Stability against breakup of a trion on a neutral donor with hole mass 5 and electron mass 1

Five point charges move in continuous three-dimensional space, with H = Σ pᵢ²/2mᵢ + Σᵢ<ⱼ qᵢqⱼ/rᵢⱼ and ħ = 1. Particles 1 to 5 have charges +1, +1, −1, −1, −1 and masses ∞, 5, 1, 1, 1. E is the bottom of the spectrum. No exclusion principle is imposed, as if identical particles were bosons or all had different internal states. Labels such as 13 name groups of particles. Is there a bound state, and by how much?

All bounds are rounded outwards (lower ones down, upper ones up), with T and the required −V rounded up. Percentages come from the printed numbers and, except the first trial function's, are rounded down.

By the HVZ theorem the continuum starts at the lowest breakup into two fragments. A trial energy proves binding only against lower bounds on those. A fragment with no attraction counts as 0, and a pair with attraction −g/r and ν = 1/mᵢ + 1/mⱼ has −g²/(2ν). Triples are bounded below by a verified local energy (Barta) or by their pairs, and quadruples by a splitting into triples or by H₂'s clamped-nuclei curve. Upper bounds come from Gaussians or from their own breakups. Rounded outwards:
13, 14, 15: g = 1, ν = 1, energy −0.5
23, 24, 25: g = 1, ν = 1.2, energy [−0.41667, −0.41666]
123, 124, 125: [−0.51866, −0.51669], at least 3.3% below its pair 13
134, 135, 145: [−0.53050, −0.52774], at least 5.5% below its pair 13
234, 235, 245: [−0.43894, −0.43649], at least 4.7% below its pair 23
1234, 1235, 1245: [−1.06100, −0.99141]
1345: [−0.75114, −0.52774]
2345: [−0.62596, −0.43649]

The breakups, up to symmetry, are:
fragments | their charges | energy
1234 + 5 | 0, −1 | [−1.06100, −0.99141]
134 + 25 | −1, 0 | [−0.94717, −0.94440]
234 + 15 | −1, 0 | [−0.93894, −0.93649]
1345 + 2 | −2, +1 | [−0.75114, −0.52774]
123 + 45 | +1, −2 | [−0.51866, −0.51669]
2345 + 1 | −2, +1 | [−0.62596, −0.43649]
345 + 12 | −3, +2 | 0
The lowest is 1234 + 5.

A first trial function is exp(−Σ aᵢⱼrᵢⱼ²), with a₁₃ = a₁₄ = a₁₅ = 0.073, a₂₃ = a₂₄ = a₂₅ = 0.056 and the rest zero. Its kinetic energy is (3/2)Σaν ≈ (3/2)(3 × 0.073 × 1 + 3 × 0.056 × 1.2) ≈ 0.631. Each ⟨1/r⟩ is √(8/(πΩ)), where Ω is the pair's resistance in a network of conductances aᵢⱼ: Ω₁₂ = 10.52, Ω₁₃ = Ω₁₄ = Ω₁₅ = 9.734, Ω₂₃ = Ω₂₄ = Ω₂₅ = 11.12, Ω₃₄ = Ω₃₅ = Ω₄₅ = 15.50. The potential energy is 0.4920 − 3 × 0.5115 − 3 × 0.4785 + 3 × 0.4053 ≈ −1.262. The total, about −0.631, is 41% short of −1.06100.

Sums of such Gaussians, symmetrized and with every aᵢⱼ locally optimized as a random search adds terms, under a growing cap on their widths, give in ball arithmetic the upper bounds U. Margins are relative, and rounded down.
Gaussians | U | margin below −1.06100 | below −0.99141 (no proof) | seconds
1 | −0.866 | −18.4% | −12.7% | 0.02
4 | −1.012 | −4.62% | 2.07% | 0.08
12 | −1.060 | −0.0943% | 6.91% | 0.5
35 | −1.07206 | 1.04% | 8.13% | 1.4
100 | −1.07462 | 1.28% | 8.39% | 4.9
300 | −1.07500 | 1.31% | 8.43% | 32

U first passes −1.06100 with 35 Gaussians. The system is bound, by at least 0.0140. A separate splitting of H into triples gives E ≥ −1.9021, so the binding energy is at most 0.911.

In the last trial state (⟨1/r⟩ is rounded so as to raise the energy, and ⟨r⟩ is uncertified):
pairs | qᵢqⱼ | ⟨1/r⟩ | ⟨r⟩ | ⟨r⟩ of the pair alone
12 | +1 | 0.54055 | 2.14 | –
13, 14, 15 | −1 | 0.67561 | 2.35 | 1.50
23, 24, 25 | −1 | 0.60497 | 2.53 | 1.80
34, 35, 45 | +1 | 0.38374 | 3.45 | –
Its potential energy is thus V ≤ −2.1499, and its kinetic energy is found to be T ≤ 0.55302/m₂ + 0.32147/m₃ + 0.32147/m₄ + 0.32147/m₅. For other masses the same state, best dilated, gives E ≤ −V²/(4T). That proves binding if it's below each breakup whose fragments don't have opposite charges, since a 1/r tail binds any that do. For a fragment of three or more, lighter particles keep the lower bound, and ones f times as heavy at worst multiply it by f. For example:
change | T | E ≤ | those breakups ≥ | verdict
m₂ × 0.5 | 1.1857 | −0.9745 | −1.0610 (1234 + 5) | undecided
m₂ × 0.9 | 1.0874 | −1.0626 | −1.0610 (1234 + 5) | bound
m₂ × 1.1 | 1.0650 | −1.0849 | −1.1671 (1234 + 5) | undecided
m₂ × 2 | 1.0198 | −1.1330 | −2.1220 (1234 + 5) | undecided
m₃ × 0.5 | 1.3965 | −0.8274 | −1.0610 (1234 + 5) | undecided
m₃ × 0.9 | 1.1108 | −1.0402 | −1.0610 (1234 + 5) | undecided
m₃ × 1.1 | 1.0458 | −1.1049 | −1.1671 (1234 + 5) | undecided
m₃ × 2 | 0.91428 | −1.2638 | −2.1220 (1234 + 5) | undecided
m₃, m₄ and m₅ × 0.5 | 2.0395 | −0.5665 | −1.0610 (1234 + 5) | undecided
m₃, m₄ and m₅ × 0.9 | 1.1822 | −0.9774 | −1.0610 (1234 + 5) | undecided
m₃, m₄ and m₅ × 1.1 | 0.98735 | −1.1703 | −1.1671 (1234 + 5) | bound
m₃, m₄ and m₅ × 2 | 0.59281 | −1.9492 | −2.1220 (1234 + 5) | undecided
At the original masses it's enough that −V ≥ 2.1361 > √(4 × 1.0751 × 1.06100). The repulsions add up to at most 1.692 and can only raise thresholds, so they could all be 0.81% stronger.